Partition function of an Ising spin glass on a small-world ring

Spins σ = ±1 on sites a to k have H = −ΣJσσ′ over 20 bonds.
J = 1: ag, ak, bc, bh, cd, ch, ci, de, dh, dj, eg, ei, gh, jk
J = −1: ab, bd, ef, fg, hi, ij
Bound ln Z at kT = 1.

Bounds are rounded outwards (lower ones down, upper ones up), and the gaps between them come from the printed numbers.

As a trial state, keep only the tree ak, bc, ch, dh, dj, ef, eg, gh, ij, jk. Correlations multiply along it, with t = tanh(1) = 0.7616, so the other bonds' J⟨σσ⟩ are: ab via kjdhc, −t⁶; ag via kjdh, t⁵; bd via ch, −t³; bh via c, t²; cd via h, t²; ci via hdj, −t⁴; de via hg, t³; ei via ghdj, −t⁵; fg via e, t²; hi via dj, t³. Gibbs–Bogoliubov adds (3t² + t³ − t⁴ − t⁶)/T to 11 ln 2 + 10 ln cosh(1), so ln Z ≥ 13.612. Retuning the tree's correlations gives 14.212, with ij moving most, to −0.21.

If a random tree contains each bond with probability ρ, then H is the mean of tree models with couplings J/ρ, and convexity bounds ln Z from above. With the two trees
ag, ak, bc, bh, cd, ci, de, dj, ef, gh
ab, bd, ch, dh, eg, ei, fg, hi, ij, jk
equally likely, ln Z ≤ 11 ln 2 + 10 ln cosh(2) ≤ 20.875. Over all 21,509 spanning trees, ρ is the effective resistance: it runs from about 0.36 on dh to about 0.70 on ak. The unrounded values give 20.932.

Any n sites can hold Σρ ≤ n − 1, and within that limit the best ρ evens out |J|/ρ. The densest part is the whole graph, with Σ|J| = 20 for ten tree bonds. So ln Z ≤ 11 ln 2 + 10 ln cosh(2) ≤ 20.875, whatever the signs.

Splitting Z by the relative signs of some spins merges them into one, which feels the sum of their fields. Each line bounds one branch's ln Z with its own best ρ, after any constant ΣJσσ′/T among the merged spins.
d = i: field −b + 2c + 2e; 10 ln 2 + 7 ln cosh(2) + 2 ln cosh(1) ≤ 17.0741
d = −i: field −b + 2h + 2j; 10 ln 2 + 4 ln cosh(2) + 3 ln cosh(5/3) + 2 ln cosh(3/2) ≤ 16.9681
d = i = c: field 2e + h; 2 + 9 ln 2 + ln cosh(2) + 3 ln cosh(5/3) + 2 ln cosh(3/2) + 2 ln cosh(1) ≤ 15.168
d = i = −c: field −2b + 2e − h; −2 + 9 ln 2 + 6 ln cosh(2) + 2 ln cosh(1) ≤ 13.056
d = −i = c: field 3h + 2j; 9 ln 2 + ln cosh(3) + ln cosh(2) + 6 ln cosh(3/2) ≤ 15.006
d = −i = −c: field −2b + h + 2j; 9 ln 2 + 3 ln cosh(2) + 3 ln cosh(5/3) + 2 ln cosh(3/2) ≤ 14.950
d = i = c = b: field −a + 2e + 2h; 2 + 8 ln 2 + 5 ln cosh(2) + 2 ln cosh(1) ≤ 15.038
d = i = c = −b: field a + 2e; 2 + 8 ln 2 + ln cosh(2) + 3 ln cosh(5/3) + 3 ln cosh(1) ≤ 13.198
d = i = −c = b: field −a + 2e; −4 + 8 ln 2 + ln cosh(2) + 3 ln cosh(5/3) + 3 ln cosh(1) ≤ 7.198
d = i = −c = −b: field a + 2e − 2h; 8 ln 2 + 5 ln cosh(2) + 2 ln cosh(1) ≤ 13.038
d = −i = c = b: field −a + 4h + 2j; 8 ln 2 + ln cosh(4) + ln cosh(2) + 3 ln cosh(5/3) + 2 ln cosh(3/2) ≤ 14.914
d = −i = c = −b: field a + 2h + 2j; 8 ln 2 + 2 ln cosh(2) + 3 ln cosh(5/3) + 2 ln cosh(3/2) ≤ 12.932
d = −i = −c = b: field −a + 2h + 2j; −2 + 8 ln 2 + 2 ln cosh(2) + 3 ln cosh(5/3) + 2 ln cosh(3/2) ≤ 10.932
d = −i = −c = −b: field a + 2j; 2 + 8 ln 2 + ln cosh(2) + 4 ln cosh(3/2) + 2 ln cosh(1) ≤ 13.160
The table sums Z over these branches and those of further splits, giving each its own retuned tree for the lower bound. The spins are picked greedily for the upper bound, in an untimed search. Gaps are relative to ln Z − 11 ln 2, which by enumeration is 7.241.
spins merged | ln Z ≥ | ln Z ≤ | gap | time
di | 14.498 | 17.716 | 44% | 0.08 s
dic | 14.653 | 16.189 | 21% | 0.2 s
dicb | 14.811 | 15.942 | 16% | 0.3 s
dicbg | 14.851 | 15.007 | 2.2% | 0.4 s
dicbgk | 14.855 | 14.912 | 0.79% | 0.7 s
dicbgke | 14.866 | 14.867 | 0.014% | 0.1 s

Of six rings of 3 bonds, bcd, bdh and chi are frustrated; of 13 rings of 4 bonds, 9 are frustrated. Enumeration gives the levels −12 (×12), −10 (×28), −8 (×70), −6 (×160), … and ln Z = 14.866. Bethe's choice ρ = 1 gives 16.300, which the bounds already show to be too high. At other temperatures, without branching, ln Z is bounded as follows.
T | tree ≥ | exact | reweighted ≤
4 | 7.99 | 8.23 | 8.83
2 | 9.34 | 9.87 | 11.97
1/2 | 26.08 | 26.53 | 40.70
1/4 | 50.07 | 50.49 | 80.70